Barta bounds for the even (0,0) level of charges 2 and 1 in a plane at R = 0.6

An electron in ℝ² has H = −½Δ − 2/r_A − 1/r_B in atomic units, with A and B fixed 0.6 apart. With ξ = (r_A+r_B)/0.6 and η = (r_B−r_A)/0.6, the even (0,0) state is f(ξ)g(η), where f has no node and g has no node. We enclose its energy E without any integral.

Bounds are rounded outwards (lower ones down, upper ones up). Gaps come from the printed bounds.

The atomic ψ = exp(−4r_A) has Hψ/ψ = −8 − 1/r_B, which has no floor. With both cusps, exp(−4r_A − 2r_B) has Hψ/ψ = −10 − 8cos θ, where AB subtends θ at the electron, so −18 ≤ E ≤ −2.

For E = −(50/9)p², 2r_Ar_B(H−E) acts on fg as the sum of
X = −(ξ²−1)∂² − ξ∂ + p²(ξ²−1) − 1.8ξ and Y = −(1−η²)∂² + η∂ + p²(1−η²) − 0.6η.
X's lowest eigenvalue α and Y's lowest β grow with p and cancel at this level, so α + β ≥ 0 at some p proves E ≥ −(50/9)p². By Barta's inequality they lie within the ranges of Xf/f and Yg/g for positive trial functions.

From below, take p = 1.35, t = (ξ−1)/(ξ+1) in [0,1), and f = (ξ+1)^(0.17) e^(−1.35ξ)h(t). Then Xf/f has the term (2.7×0.67 − 1.8)ξ ≥ 0.009, and the rest is −0.544 + 0.0561t − [t(1−t)²h″ + (0.5 − 7.06t + 1.16t²)h′]/h. Put h = exp(∫v dt) with v = −0.01. That makes the rest
−0.539 − 0.0146t + 0.0118t² − 0.0001t³,
whose turning and end values are −0.5390 at t = 0, −0.5435 at 0.62 and −0.5419 at 1. Adding the ξ term's 0.009, α ≥ −0.535.
Put g = exp(∫v dη) with v = 0.82 + 0.54η − 0.22η². Then Yg/g = 1.8225 − 0.6η − 1.8225η² − (1−η²)(1.2124 + 0.4456η − 0.0692η² − 0.2376η³ + 0.0484η⁴) + η(0.82 + 0.54η − 0.22η²)
= 0.6101 − 0.2256η − 0.0009η² + 0.4632η³ − 0.1176η⁴ − 0.2376η⁵ + 0.0484η⁶,
whose turning and end values are 0.5400 at η = −1, 0.6702 at −0.41, 0.5409 at 0.51, 0.5536 at 0.85 and 0.5400 at 1. So β ≥ 0.540, α + β ≥ 0.005, and E ≥ −(50/9)(1.35)² ≥ −10.13. Here and below, coefficients are shown rounded, but each step and value uses the exact ones.

From above, take p = 1.325, and f = (ξ+1)^(0.17) e^(−1.325ξ)h(t). Then Xf/f has the term (2.65×0.67 − 1.8)ξ ≤ −0.0245, and the rest is −0.5355 + 0.0561t − [t(1−t)²h″ + (0.5 − 6.96t + 1.16t²)h′]/h. Put h = exp(∫v dt) with v = −0.01. That makes the rest
−0.5305 − 0.0136t + 0.0118t² − 0.0001t³,
whose turning and end values are −0.5305 at t = 0, −0.5344 at 0.58 and −0.5324 at 1. Adding the ξ term's −0.0245, α ≤ −0.555.
Put g = exp(∫v dη) with v = 0.93 + 0.35η − 0.13η². Then Yg/g = 1.7556 − 0.6η − 1.7556η² − (1−η²)(1.2149 + 0.391η − 0.1193η² − 0.091η³ + 0.0169η⁴) + η(0.93 + 0.35η − 0.13η²)
= 0.5407 − 0.061η − 0.0714η² + 0.352η³ − 0.1362η⁴ − 0.091η⁵ + 0.0169η⁶,
whose turning and end values are 0.1500 at η = −1, 0.5472 at −0.18, 0.5230 at 0.38, 0.5512 at 0.95 and 0.5500 at 1. So β ≤ 0.552, α + β ≤ −0.003, and E ≤ −(50/9)(1.325)² ≤ −9.75.

At p = 1.35, α's floor −0.535 becomes −0.535 without the coefficient −0.01. At p = 1.35, β's floor 0.540 becomes −0.28 without the coefficient 0.82, 0.00 without the coefficient 0.54 and 0.30 without the coefficient −0.22. Without (ξ+1)^(0.17), Xf/f would fall like −0.45ξ and give no bound.

Tuning p and the polynomials in the two exponents, of the listed degrees in t and η, gives these bounds on E. It starts from a fit to the finite-difference results below. The slack is how far the floors lie under α and β at the true p.
degrees | lower | upper | gap/(−E) | slack under α, β | time
0, 0 | −32.5 | −5.1 | 276% | 0.004, 1 | 5 ms
0, 1 | −18.1 | −9.1 | 91% | 0.004, 0.5 | 40 ms
1, 2 | −10.8 | −9.7 | 11% | 7×10⁻⁵, 0.1 | 80 ms
1, 3 | −10.05 | −9.82 | 2.3% | 7×10⁻⁵, 0.02 | 90 ms
2, 4 | −9.968 | −9.923 | 0.45% | 2×10⁻⁶, 0.004 | 0.1 s
3, 6 | −9.9440 | −9.9379 | 0.061% | <10⁻⁶, 0.0004 | 0.1 s
4, 8 | −9.94141 | −9.94057 | 0.0084% | <10⁻⁶, 6×10⁻⁵ | 0.1 s

Finite differences, uncertified, give E ≈ −9.94099 and α = −β ≈ −0.5446. At degree 3, the best Yg/g touches its floor at −1.00 (weight 0.06), 0.51 (weight 0.44) and 1.00 (weight 0.50), the weights being the Lagrange multipliers of the search for the highest floor. As a distribution these have ⟨η⟩ = 0.66 and ⟨η²⟩ = 0.67, against the true 0.66 and 0.66.